A four-state model of the inverse-distance sum at S in thiocyanate, bounded by hand

Thiocyanate, NCS⁻, is linear, in the order N–C–S along z. It has N–C = 1.18 Å and C–S = 1.66 Å. Take the Coulomb Hamiltonian Ĥ of 8 electrons (22 more are frozen) in 8 orbitals: 2π⁴ 3π⁴ of Hartree–Fock (RHF) in aug-cc-pVDZ, and the 4 virtual combinations closest to the STO-3G space. A is the inverse-distance sum at S, Σ1/r over the active electrons, with r measured from the S nucleus (in a₀⁻¹).

Keep only the RHF determinant Φ and the normalized parts 2π² → 4π² of ĤΦ, 3π → 4π of AΦ and 2π 3π → 4π² of ĤΦ. In that order, rounding defines a finite model. With rows separated by semicolons, the energy above Φ's, in 0.01 Eh, is
H = [0, 24, 0, 14; 24, 133, 7, 2; 0, 7, 55, 15; 14, 2, 15, 129],
and A = 3.2692 + 0.01B, with
B = [0, 0, 25, 0; 0, −1, 0, 22; 25, 0, −21, 0; 0, 22, 0, −22].
Enclose ⟨B⟩ in the lowest eigenvector ψ of H, whose eigenvalue is E₀. Bounds are rounded outwards.

The bounds on s² and 2sΔ, and the second proof's energy U, are rounded up before they are used. Widths and the percentage come from the printed numbers.

Without its first row and column, H has Gershgorin discs that start at 133 − 7 − 2 = 124, 55 − 7 − 15 = 33 and 129 − 2 − 15 = 112. By interlacing, its second eigenvalue is at least β = 33. The discs of B give −46 ≤ B ≤ 25. A trial vector with mean energy U and variance σ² is within an angle of ψ whose sine s obeys s² ≤ σ²/(σ² + (β − U)²). If B has mean b and variance Δ² in it, splitting ψ along and across it gives b − 2sΔ − s²(b + 46) ≤ ⟨B⟩ ≤ b + 2sΔ + s²(25 − b).

Φ itself has U = b = 0, σ² = 24² + 14² = 772 and Δ² = 25² = 625. So s² ≤ 772/(772 + 33²) ≈ 0.415, 2sΔ ≤ 32.3, and ⟨B⟩ lies in [−52, 43].

First-order perturbation theory gives (1, −24/133, 0/55, −14/129), and 20 times that rounds to v = (20, −4, 0, −2). Then v·v = 420, Hv = (−124, −56, −58, 14) and Bv = (0, −40, 500, −44), so U = −2284/420 ≈ −5.4381, σ² = 22072/420 − U² ≈ 22.980, b = 248/420 ≈ 0.590 and Δ² = 253536/420 − b² ≈ 603.3. So s² ≤ 22.980/(22.980 + 38.438²) ≈ 0.0154, 2sΔ ≤ 6.10, and ⟨B⟩ lies in [−7, 8].

Correcting each entry but the first by its residual over H_ii − U gives (20, −4 + 77.8/138.4, 58/60.4, −2 − 3.1/134.4), and 5 times that rounds to v = (100, −17, 5, −10). Then v·v = 10414, Hv = (−548, 154, 6, 151) and Bv = (125, −203, 2395, −154), so U = −58898/10414 ≈ −5.65566, σ² = 346857/10414 − U² ≈ 1.3204, b = 29466/10414 ≈ 2.829 and Δ² = 5816575/10414 − b² ≈ 550.5. So s² ≤ 1.3204/(1.3204 + 38.656²) ≈ 0.000883, 2sΔ ≤ 1.40, and ⟨B⟩ lies in [1.3, 4.3].

A second proof needs no gap. If H + λB − L is positive, its mean in ψ gives λ⟨B⟩ ≥ L − E₀ ≥ L − U, with U = −5.6556 from the last v. Each L is just under the lowest eigenvalue of H + λB, found numerically, at the best of 12 round λ of each sign. For λ = 0.02 and L = −5.615 that matrix is [5.615, 24, 0.5, 14; 24, 138.595, 7, 2.44; 0.5, 7, 60.195, 15; 14, 2.44, 15, 134.175]. Eliminating from the last row up, exactly but shown rounded, leaves [4.15422, 23.74541, −1.06512; 23.74541, 138.55063, 6.72722; −1.06512, 6.72722, 58.51809], then [4.13483, 23.86785; 23.86785, 137.77727], and finally 4.13483 − 23.86785²/137.77727 ≈ 9×10⁻⁵. All pivots are positive, so ⟨B⟩ ≥ (−5.615 + 5.6556)/0.02 = 2.03.

For λ = −0.05 and L = −5.8229 that matrix is [5.8229, 24, −1.25, 14; 24, 138.8729, 7, 0.9; −1.25, 7, 61.8729, 15; 14, 0.9, 15, 135.9229]. Eliminating from the last row up, exactly but shown rounded, leaves [4.38091, 23.9073, −2.79499; 23.9073, 138.86694, 6.90068; −2.79499, 6.90068, 60.21755], then [4.25118, 24.22759; 24.22759, 138.07615], and finally 4.25118 − 24.22759²/138.07615 ≈ 7×10⁻⁵. All pivots are positive, so ⟨B⟩ ≤ (−5.8229 + 5.6556)/(−0.05) = 3.346.

The second proof's interval is 2.3 times narrower than the first proof's best. Together they put ⟨B⟩ in [2.03, 3.346], and this model's ⟨A⟩ in [3.2895, 3.30266] a₀⁻¹. Diagonalization (uncertified) gives E₀ = −5.6649, a second eigenvalue of 51.9 against β = 33, and ⟨B⟩ = 2.693, of whose size the width is 49%. With all ¹A₁ states of these orbitals, ⟨A⟩ would be 3.278; the bounds cover neither the truncation nor the rounding.